Building a superpotential for a potential that changes its power, one function at a time

In the continuum in three dimensions, H = −∇² + V(r) (ħ = 1, mass ½), with V(r) = 4r arctan(r). Bound the lowest level E with ℓ = 0 and with ℓ = 1 by factorizing H. Errors are relative to the kinetic energy.

Bounds are rounded outwards (lower ones down, upper ones up). Errors come from the printed numbers, unless stated otherwise.

For ℓ = 0 and any φ(r), let A = d/dr − 1/r + φ. On reduced radial functions H = A†A + L, where L = V + φ′ + 2φ/r − φ², so E ≥ inf L (Barta), as A†A ≥ 0. If the solution of Au = 0 has a finite norm and energy, it gives the upper bound ⟨L⟩. Maximizing inf L is a convex problem. Of 32 candidate terms, each step adds the one that does best and can be rounded and proved in interval arithmetic, with near ties going to the shorter formula. A few of the others, picked by rank, are compared with it, using unrounded and uncertified optima. The tables give each step's bounds, L at a few radii, and the time to round and prove the lower bound. Errors are measured from the middle of the node count's interval.

1. Alone, r/√(4 + r²) leaves an error of 3.6%. Using r/(4 + r²) instead would make it 4.5 times as large, and using r e^(−0.25r²) instead would make it 6.0 times as large. With φ = 3.4r/√(4 + r²), L = 4r arctan(r) + 10.2/√(4 + r²) − 11.56r²/(4 + r²) − 3.4r²/(4 + r²)^(3/2) ≥ 5.08, tightest at r ≈ 0.87. Here u = r exp(−3.4√(4 + r²)).
2. Adding r e^(−0.25r²) removes 68% of the error. That gain would be 75% as large with r/(4 + r²), under 1% with e^(−r) and under 1% with a constant. With φ = 4.1r/√(4 + r²) − 0.337r e^(−0.25r²), L = 4r arctan(r) + 12.3/√(4 + r²) − 16.81r²/(4 + r²) − 4.1r²/(4 + r²)^(3/2) − 1.011e^(−0.25r²) + 0.1685r²e^(−0.25r²) + 2.7634r²e^(−0.25r²)/√(4 + r²) − 0.113569r²e^(−0.5r²) ≥ 5.136, tightest at r ≈ 0 and 1.3. Here u = r exp(−4.1√(4 + r²) − 0.674e^(−0.25r²)).
3. Adding r/√(1 + r²) removes 96% of the error. That gain would be 97% as large with r/(1 + r²), 65% with a constant and 43% with 1/r. With φ = 4.172r/√(4 + r²) − 0.526r e^(−0.25r²) + 0.1608r/√(1 + r²), φ′ = 16.688/(4 + r²)^(3/2) + 0.263(r² − 2)e^(−0.25r²) + 0.1608/(1 + r²)^(3/2) and L ≥ 5.1613, tightest at r ≈ 0.65 and 1.5.

A validated node count gives 5.1624135 < E < 5.1624136, with a kinetic energy near 2.29.
step | lower | error | upper | error | L(0.1) | L(0.5) | L(0.87) | L(1.3) | L(2) | time
1 | 5.08 | 3.6% | 5.1719 | 0.41% | 5.100 | 5.098 | 5.081 | 5.178 | 6.082 | 10 ms
2 | 5.136 | 1.2% | 5.16266 | 0.011% | 5.141 | 5.167 | 5.161 | 5.136 | 5.328 | 30 ms
3 | 5.1613 | 0.049% | 5.162430 | 0.00072% | 5.1623 | 5.1614 | 5.1614 | 5.1615 | 5.1823 | 70 ms

Refitting without one term multiplies the final unrounded error by 440 (r/√(4 + r²)), 53 (r e^(−0.25r²)) and 23 (r/√(1 + r²)). At step 3 the dual optimum (uncertified), the lowest-energy distribution that these terms can't rule out, puts probabilities 0.664 and 0.336 at r ≈ 0.647 and 1.45. Its ⟨r⟩ ≈ 0.917 and ⟨V⟩ ≈ 2.87 compare with the true 0.911 and 2.88.

For ℓ = 1, L = V + φ′ + 4φ/r − φ².

1. Alone, r e^(−0.2r) leaves an error of 3.2%. Using r/√(4 + r²) instead would make it 1.4 times as large, and using r e^(−0.04r²) instead would make it 2.7 times as large. With φ = 1.86r e^(−0.2r), L = 4r arctan(r) + 9.3e^(−0.2r) − 0.372r e^(−0.2r) − 3.4596r²e^(−0.4r) ≥ 8.08, tightest at r ≈ 1.3.
2. Adding r/√(25 + r²) removes 92% of the error. That gain would be 96% as large with r e^(−0.5r). With φ = 1.14r e^(−0.2r) + 2.902r/√(25 + r²), L = 4r arctan(r) + 5.7e^(−0.2r) − 0.228r e^(−0.2r) + 14.51/√(25 + r²) − 1.2996r²e^(−0.4r) − 6.61656r²e^(−0.2r)/√(25 + r²) − 8.421604r²/(25 + r²) − 2.902r²/(25 + r²)^(3/2) ≥ 8.1848, tightest at r ≈ 0.82 and 1.7. Here u = r² exp(−2.902√(25 + r²) + 28.5e^(−0.2r) + 5.7r e^(−0.2r)).
3. Adding r/√(1 + r²) removes 27% of the error. That gain would be 94% as large with r e^(−0.04r²). With φ = 0.7r e^(−0.2r) + 4.06r/√(25 + r²) + 0.191r/√(1 + r²), φ′ = 0.14(5 − r)e^(−0.2r) + 101.5/(25 + r²)^(3/2) + 0.191/(1 + r²)^(3/2) and L ≥ 8.1873, tightest at r ≈ 0.95 and 1.8.

A validated node count gives 8.1940585 < E < 8.1940586, with a kinetic energy near 3.51.
step | lower | error | upper | error | L(0.4) | L(0.82) | L(1.2) | L(1.7) | L(3) | time
1 | 8.08 | 3.2% | u ∉ L² | – | 8.58 | 8.21 | 8.09 | 8.17 | 10.10 | 10 ms
2 | 8.1848 | 0.26% | 8.19419 | 0.0037% | 8.2499 | 8.1853 | 8.1905 | 8.1849 | 8.741 | 30 ms
3 | 8.1873 | 0.19% | 8.194094 | 0.0010% | 8.2655 | 8.1894 | 8.1902 | 8.1883 | 8.510 | 50 ms

At step 3 the dual optimum (uncertified), the lowest-energy distribution that these terms can't rule out, puts probabilities 0.643 and 0.357 at r ≈ 0.954 and 1.84. Its ⟨r⟩ ≈ 1.27 and ⟨V⟩ ≈ 4.69 compare with the true 1.27 and 4.69.

These factorizations alone put the excitation energy between 3.0248 and 3.0328.